Is there a bond in the 5fφ state of NH⁷⁺?

An electron in ℝ³ has H = −½Δ − 7/r_A − 1/r_B in atomic units, with A and B fixed R apart. In ξ = (r_A+r_B)/R and η = (r_B−r_A)/R, the level that becomes 5f in the united atom, 5fφ, has axial angular momentum m = 3, one node in ξ and no node in η. With its energy E(R), does W = E + 7/R have a well, or dip under its limit at infinite R?

Bounds are rounded outwards (lower ones down, upper ones up), with distances after "good to" rounded up. The percentage and the limit on t come from the printed numbers, and are rounded down.

At large R, 5fφ becomes A's n = 5 parabolic state with n₁ = 1, n₂ = 0, at −49/50. There W ≈ −49/50 + 6/R + 15/(14R²) + 225/(49R³) (uncertified), which repels at long range through the charges 1 and 6 of the fragments.

With E = −2p²/R², 2r_Ar_B(H−E) is the sum of X = −∂(ξ²−1)∂ + 9/(ξ²−1) + p²(ξ²−1) − 8Rξ on ξ > 1 and Y = −∂(1−η²)∂ + 9/(1−η²) + p²(1−η²) − 6Rη on |η| < 1. X's second eigenvalue α and Y's lowest β grow with p and cancel at the level, so 5fφ lies above a trial energy exactly when α + β > 0 there. On Laguerre and Legendre series, X and Y are diagonal plus a sum of squares. Dropping the squares beyond a cut gives exact floors under α and β, and zeroing the coefficients beyond it gives ceilings. At R = 47.9, cuts at N Laguerre and L Legendre terms give:
N | L | W ≥ | W ≤ | above −49/50?
3 | 12 | −1.414 | −0.785 | undecided
3 | 14 | −1.159 | −0.826 | undecided
3 | 16 | −0.955 | −0.845 | yes
3 | 18 | −0.872 | −0.852 | yes
3 | 20 | −0.857 | −0.853 | yes
3 | 23 | −0.855 | −0.854 | yes

By the virial theorem the product RE falls as R grows, with slope −⟨−½Δ⟩. So a floor under E at R keeps W ≥ −49/50 inwards as far as (RE + 7)/(−49/50). From R = 60:
E(60) ≥ −0.997, so RW ≥ 60×(−0.997) + 7 = −52.82, good to 53.9.
E(53.9) ≥ −0.999, so RW ≥ 53.9×(−0.999) + 7 = −46.8461, good to 47.9.
E(47.9) ≥ −1.01, so RW ≥ 47.9×(−1.01) + 7 = −41.379, good to 42.3.
E(42.3) ≥ −1.01, so RW ≥ 42.3×(−1.01) + 7 = −35.723, good to 36.5.
E(36.5) ≥ −1.01, so RW ≥ 36.5×(−1.01) + 7 = −29.865, good to 30.5.
E(30.5) ≥ −1.02, so RW ≥ 30.5×(−1.02) + 7 = −24.11, good to 24.7.
E(24.7) ≥ −1.02, so RW ≥ 24.7×(−1.02) + 7 = −18.194, good to 18.6.
E(18.6) ≥ −1.04, so RW ≥ 18.6×(−1.04) + 7 = −12.344, good to 12.6.
E(12.6) ≥ −1.06, so RW ≥ 12.6×(−1.06) + 7 = −6.356, good to 6.5.
E(6.5) ≥ −1.11, so RW ≥ 6.5×(−1.11) + 7 = −0.215, good to 0.3.
E(0.3) ≥ −1.28, so RW ≥ 0.3×(−1.28) + 7 = 6.616, which isn't negative.
These 11 steps (0.1 s) prove W ≥ −49/50 for all R ≤ 60. They exclude neither a well above −49/50 nor one beyond 60. The 6/R alone would allow steps of 6/(49/50) ≈ 6.12; the first is 6.1, and the shortest but the last 5.6.

At R = 47.9, E ≤ −1.0003 lies at least 0.0203 under −49/50, which is at least 13.8% of the repulsion 7/47.9. Multiplying both charges by t and dividing R by t multiplies E by t² and the repulsion by t³, so 5fφ would dip under its limit for t < 0.138.